Bounds on the magnetization of the depleted Kondo model on a chain with triangles, pentagons and four sites per cell at n = 1

Spin-½ electrons move on an infinite one-dimensional lattice with sites A, B, C and D in each cell. Each site i of kind B, C or D also has a localized spin ½, labelled i′. Each cell's bonds, with the far end's cell offset in brackets, are of four types:
  α: A–B, A–D
  β: B–D
  γ: C–D, B–C(1)
  δ: D–B(1)
Coordination numbers are 2 for A and C, and 4 for B and D.

  H = −Σ_bonds t T_ij + Σ_sites J_K S_i·S_i′,

with T_ij = Σ_σ (c†_iσ c_jσ + h.c.), n_i = n_i↑ + n_i↓ and S_i the spin at i. Here t = 1; J_K = 0 on A; J_K = −2 on B, C and D. There is n = 1 electron per site. Let m be twice the total Sᶻ per site, and e(m) the lowest energy per site at that m. How large can m be in a ground state, with and without a field term −b m?

Bounds are rounded outwards (lower ones down, upper ones up), and the lines' intercepts down; a tiny safety margin can shift even round values. Percentages come from the printed numbers, and the percentage of saturation is rounded up.

Lower bounds come from Anderson's argument. In a symmetry-averaged state equivalent terms have equal means, so one cell of H − μ Σ n_i − 2bSᶻ has the same mean as any cluster operator h with the same total coefficient for each type of term. That mean is at least the lowest level of h over all particle numbers, or the sum of these if several clusters share h. The equivalent sites are B ~ D. The coefficients are optimized on the sites A0 B0 D0 (I) and C0 D0 B1 (II), and then on A0 B0 D0 B1 C1, there with T_ij and S_i·S_j allowed on further pairs, in 3 s a point. Sites are named by position, so B1 is site B of cell 1. Upper bounds are from matrix-product states of bond dimension up to 56. The gap between the two is given relative to the energy 1.189 that the lowest trial state gains over uncorrelated sites, filled at random so as to minimize just the on-site terms. These have energy −0.375.

At m = 1/4, with sites numbered from 1 as listed, the coefficients on three sites, at μ = 0.98 and b = 0.01, round to
  h on I = −2(T_12 + T_13)/2 − T_23 − 0.98(S_2·S_2′ + S_3·S_3′)/2 − 0.98 n_1 − 1.77(n_2 + n_3)/2 − 0.02 Sᶻ_1 + 0.02(Sᶻ_2 + Sᶻ_3)/2 − 0.01(Sᶻ_2′ + Sᶻ_3′)/2.
  h on II = −2 T_12 − T_23 − 3.02 S_2·S_2′ − 2 S_1·S_1′ − 0.36 n_2 + 0.17 n_3 − 0.98 n_1 − 0.07 Sᶻ_2 + 0.01 Sᶻ_3 − 0.03 Sᶻ_2′ − 0.02 Sᶻ_1 − 0.02 Sᶻ_1′.
With 0, 1, 2, … electrons the lowest levels are about −0.01, −3.00, −5.852, −5.848, −5.838, −5.74, −5.51 on I; −0.03, −3.48, −6.02, −6.101, −6.096, −4.69, −2.37 on II. The proved minima give e ≥ [−5.8519 − 6.1006 + 0.98 × 4 + 0.01]/4 ≥ −2.006. A separate certificate, not shown, has less rounded coefficients, and its own minima over all particle numbers give −2.005.

At m = 3/2, the coefficients on three sites, at μ = −0.32 and b = 2.55, round to
  h on I = −2(T_12 + T_13)/2 − T_23 + 0.32 n_1 + 0.7(n_2 + n_3)/2 − 5.1 Sᶻ_1 − 5.4(Sᶻ_2 + Sᶻ_3)/2.
  h on II = −2 T_12 − T_23 − 2.6 S_2·S_2′ − 1.4 S_3·S_3′ − 2 S_1·S_1′ − 0.09 n_2 + 0.03 n_3 + 0.32 n_1 − 3.46 Sᶻ_2 − 1.34 Sᶻ_3 − 6.59 Sᶻ_2′ − 3.61 Sᶻ_3′ − 5.1 Sᶻ_1 − 5.1 Sᶻ_1′.
The levels are about 0.00, −3.53, −4.230, −4.230, −4.227, −1.53, 2.04 on I; −7.65, −12.38, −13.842, −13.840, −13.78, −12.13, −7.13 on II. The proved minima give e ≥ [−4.2301 − 13.8421 − 0.32 × 4 + 2.55 × 6]/4 ≥ −1.014. A separate certificate with less rounded coefficients gives −1.013.

The table's other lower bounds, including all those on 5 sites, come from separate certificates that are not shown. Unless stated otherwise, what follows uses the better lower bound in each row. Full polarization is m = 7/4. Each certificate holds at every m, as a line of slope b below e(m).
m | lower bound, 3 sites | lower bound, 5 sites | upper bound | gap | the better bound's line
0 | −2.006 | −1.937 | −1.564 | 31% | −1.937
1/4 | −2.005 | −1.934 | −1.560 | 31% | −1.939 + 0.019m
3/4 | −1.994 | −1.922 | −1.554 | 31% | −1.946 + 0.032m
1 | −1.954 | −1.868 | −1.473 | 33% | −3.095 + 1.227m
5/4 | −1.650 | −1.509 | −1.307 | 17% | −3.729 + 1.776m
3/2 | −1.013 | −0.974 | −0.911 | 5.3% | −4.562 + 2.392m
The fully polarized state is a single product state, with e(7/4) = −0.375 exactly.

Without a field, no line may lie above a trial energy at the ground state's m. Here the state with m = 0 reaches −1.564, so m ≤ (−1.564 + 3.729)/1.776 ≤ 1.22. That is 70% of saturation at most. By convexity and spin reversal e(0) is the minimum, so full polarization costs at least −0.375 + 1.564 = 1.189 and at most −0.375 + 1.937 = 1.562 per site. To beat the state with m = 3/2, saturation needs b ≥ (−0.375 + 0.911)/0.25 ≥ 2.144.

In a field, m minimizes e − bm. A line a + sm and a trial value Φ of e − bm then require a + (s − b)m ≤ Φ.
  At b = 0.5 the state with m = 1 reaches −1.973, so m ≥ (−1.973 + 1.937)/(0 − 0.5) ≥ 0.07 and m ≤ (−1.973 + 4.562)/(2.392 − 0.5) ≤ 1.37.
  At b = 1 the state with m = 5/4 reaches −2.557, so m ≥ (−2.557 + 1.946)/(0.032 − 1) ≥ 0.63 and m ≤ (−2.557 + 4.562)/(2.392 − 1) ≤ 1.45.
  At b = 1.4 the state with m = 5/4 reaches −3.057, so m ≥ (−3.057 + 1.946)/(0.032 − 1.4) ≥ 0.81 and m ≤ (−3.057 + 4.562)/(2.392 − 1.4) ≤ 1.52.
  At b = 1.9 the state with m = 3/2 reaches −3.761, so m ≥ (−3.761 + 3.095)/(1.227 − 1.9) ≥ 0.98 and m ≤ (−3.761 + 4.562)/(2.392 − 1.9) ≤ 1.63.

Convexity also brackets the field that holds a given m between chords (lower limits under 0.01 are left out):
  m = 1/4: b ≤ (−1.473 + 1.934)/0.75 ≤ 0.62
  m = 3/4: b ≤ (−1.307 + 1.922)/0.5 ≤ 1.23
  m = 1: b ≤ (−0.911 + 1.868)/0.5 ≤ 1.92
  m = 5/4: b ≥ (−1.509 + 1.554)/0.5 ≥ 0.09 and b ≤ (−0.375 + 1.509)/0.5 ≤ 2.27
  m = 3/2: b ≥ (−0.974 + 1.307)/0.25 ≥ 1.33 and b ≤ (−0.375 + 0.974)/0.25 ≤ 2.40